A Landau-level droplet of five bosons at L = 5 with V₀, V₂ and V₄ repulsion: bounds from pair numbers

Five bosons in the plane are restricted to one Landau level, with orbitals of angular momentum 0, 1, 2, … and total angular momentum L = 5, which leaves 7 states. A pair of relative angular momentum m (even) has the energy V_m = 1 at m = 0, 0.5 at m = 2, 0.25 at m = 4 and 0 beyond. Bound the least interaction energy E.

After allowing for any numerical error, bounds are rounded outwards (lower ones down, upper ones up).

The energy is Σ V_m n_m, where n_m ≥ 0 is the mean number of pairs with that m, so conditions on the n_m bound it from below. The m of the 10 pairs sum to 5/2 times the part of L that isn't in the centre of mass, so Σ m n_m ≤ 5·5/2 = 12.5, a mean m ≤ 5/4. The optimum, on the convex hull of V_m, is n₀ = 3.75 and n₂ = 6.25, with V₀ = 1 and V₂ = 0.5, so E ≥ 3.75·1 + 6.25·0.5 → 6.875.

The guiding-centre structure factor at wave number √x is a mean square. Averaged over directions, that says S(x) = 2.5 exp(x/2) + Σ n_m L_m(x) ≥ 0, with Laguerre's L_m. That optimum satisfies this at all 19 points tried, so nothing is gained.

From above, the best single configuration, in the orbitals 1⁵ (exponents are occupations), has n₀, n₂, n₄ ≈ 5.00, 5.00, 0 and, from all its unrounded n_m, E ≤ 7.500. Diagonalization gives 3.75, 6.25, 0 and E ≤ 6.876. So the pair bound is already sharp, to within 10⁻⁶ before rounding.

For L = 2 to 7, the best of these methods, rerun at each L, put E in [8.750, 8.751], [8.125, 8.126], [7.500, 7.501], [6.875, 6.876], [6.250, 6.579], [5.734, 6.200]. So it falls strictly on reaching L = 3, 4, 5, 6 and 7, where the lowest state can't be a centre-of-mass excitation.